The hyperfine ground state of a quantum dot with 344 nuclei

A spin 1/2, S₁, has H = Σ A S₁·I (model values, MHz) with 4 × ⁷⁵As (I = 3/2, A = 60), 4 × ⁷⁵As (I = 3/2, A = 24), 12 × ²⁷Al (I = 5/2, A = 15), 24 × ²⁷Al (I = 5/2, A = 8), 50 × ⁷⁵As (I = 3/2, A = 6), 50 × ¹¹⁵In (I = 9/2, A = 5), 100 × ¹¹⁵In (I = 9/2, A = 4) and 100 × ¹¹⁵In (I = 9/2, A = 3). Bound the lowest energy E₀.

Bounds are rounded outwards (lower ones down, upper ones up), term by term in the sums for δ and for the coupled state. Errors come from the printed bounds.

E₀ is at least the sum of the minima of H's parts, and for spins a ≤ b a dot product lies between −a(b+1) and ab. Nucleus by nucleus, E₀ ≥ −4×60×(1/2)×(3/2 + 1) − 4×24×(1/2)×(3/2 + 1) − 12×15×(1/2)×(5/2 + 1) − 24×8×(1/2)×(5/2 + 1) − 50×6×(1/2)×(3/2 + 1) − 50×5×(1/2)×(9/2 + 1) − 100×4×(1/2)×(9/2 + 1) − 100×3×(1/2)×(9/2 + 1) = −4058.5.

Call the groups' total spins S₂ to S₉. A star of bonds has no sign problem, so by Perron–Frobenius the ground state has each at its largest size, K = 4×3/2 = 6 for S₂, 4×3/2 = 6 for S₃, 12×5/2 = 30 for S₄, 24×5/2 = 60 for S₅, 50×3/2 = 75 for S₆, 50×9/2 = 225 for S₇, 100×9/2 = 450 for S₈ and 100×9/2 = 450 for S₉. Lieb–Mattis gives its total spin, S = |6 + 6 + 30 + 60 + 75 + 225 + 450 + 450 − 1/2| = 2603/2. The collinear state gives E₀ ≤ −(1/2)×(60×6 + 24×6 + 15×30 + 8×60 + 6×75 + 5×225 + 4×450 + 3×450) = −3079.5, and group by group E₀ ≥ −60×(1/2)×(6 + 1) − 24×(1/2)×(6 + 1) − 15×(1/2)×(30 + 1) − 8×(1/2)×(60 + 1) − 6×(1/2)×(75 + 1) − 5×(1/2)×(225 + 1) − 4×(1/2)×(450 + 1) − 3×(1/2)×(450 + 1) = −3142.

Slice the couplings into nested layers, each with one coupling to a sum of spins S(…):
  36 S₁·S₂ ≥ −36×(1/2)×(6 + 1) = −126
  9 S₁·S(2,3) ≥ −9×(1/2)×(12 + 1) = −58.5
  7 S₁·S(2,3,4) ≥ −7×(1/2)×(42 + 1) = −150.5
  2 S₁·S(2,3,4,5) ≥ −2×(1/2)×(102 + 1) = −103
  S₁·S(2…6) ≥ −1×(1/2)×(177 + 1) = −89
  S₁·S(2…7) ≥ −1×(1/2)×(402 + 1) = −201.5
  S₁·S(2…8) ≥ −1×(1/2)×(852 + 1) = −426.5
  3 S₁·S(2…9) ≥ −3×(1/2)×(1302 + 1) = −1954.5
So E₀ ≥ −3109.5.

For spin 1/2 and A > 0 the ground state has every group up and the central spin down, mixed with single flip-flops. Its energy is −ΣAK/2 − δ, where the secular equation reads δ = Σ A²K/(2ΣAK + 2δ − A). Here 2ΣAK = 12318 and A²K = 60²×6 = 21600, 24²×6 = 3456, 15²×30 = 6750, 8²×60 = 3840, 6²×75 = 2700, 5²×225 = 5625, 4²×450 = 7200, 3²×450 = 4050. The right side falls with δ, so upper and lower bounds alternate, starting from half the largest A:
  δ ≤ 30 gives δ ≥ 21600/12318 + 3456/12354 + 6750/12363 + 3840/12370 + 2700/12372 + 5625/12373 + 7200/12374 + 4050/12375 ≥ 1.753 + 0.279 + 0.545 + 0.31 + 0.218 + 0.454 + 0.581 + 0.327 = 4.467
  δ ≥ 4.467 gives δ ≤ 21600/12266.934 + 3456/12302.934 + 6750/12311.934 + 3840/12318.934 + 2700/12320.934 + 5625/12321.934 + 7200/12322.934 + 4050/12323.934 ≤ 1.761 + 0.281 + 0.549 + 0.312 + 0.22 + 0.457 + 0.585 + 0.329 = 4.494
So E₀ ≥ −(12318/4 + 4.494) = −3083.994, and E₀ ≤ −3083.967.

From above, couple spins of sizes a and b to c (a ⊗ b → c), step by step. In a coupled state Sᵢ acts as gᵢS(X) (projection theorem), with g = 1 at first. Joining X to Y adds the energy G times the product S(X)·S(Y), where G = Σ A gᵢgⱼ over the bonds between them:
  Align S(2…9) to 1302: g = 1/217 for spin 6, 5/217 for spin 30, 10/217 for spin 60, 25/434 for spin 75, 75/434 for spin 225 and 75/217 for spin 450.
  S₁ with S(2…9), 1/2 ⊗ 1302 → 2603/2: product (1695203.75 − 0.75 − 1696506)/2 = −651.5, G = 60×(1/217) + 24×(1/217) + 15×(5/217) + 8×(10/217) + 6×(25/434) + 5×(75/434) + 4×(75/217) + 3×(75/217) = 2053/434, energy < −3081.8.
So E₀ ≤ −3081.8, with S = 2603/2.

Diagonalizing 9 states certifies −3083.9903 ≤ E₀ ≤ −3083.9902 MHz. Measured from the upper end, and relative to the 4.4902 that it gains below the collinear state, the errors are 21703% for nuclei, 1292% for groups, 568% for layers, 0.085% for δ's lower bound on E₀ and 49% for the coupled state. At total Sᶻ = 2603/2, ⟨Sᶻ⟩ ≈ −0.499 for S₁, 6.000 for S₂, 6.000 for S₃, 30.000 for S₄, 60.000 for S₅, 75.000 for S₆, 225.000 for S₇, 450.000 for S₈ and 450.000 for S₉, which add up to it apart from rounding.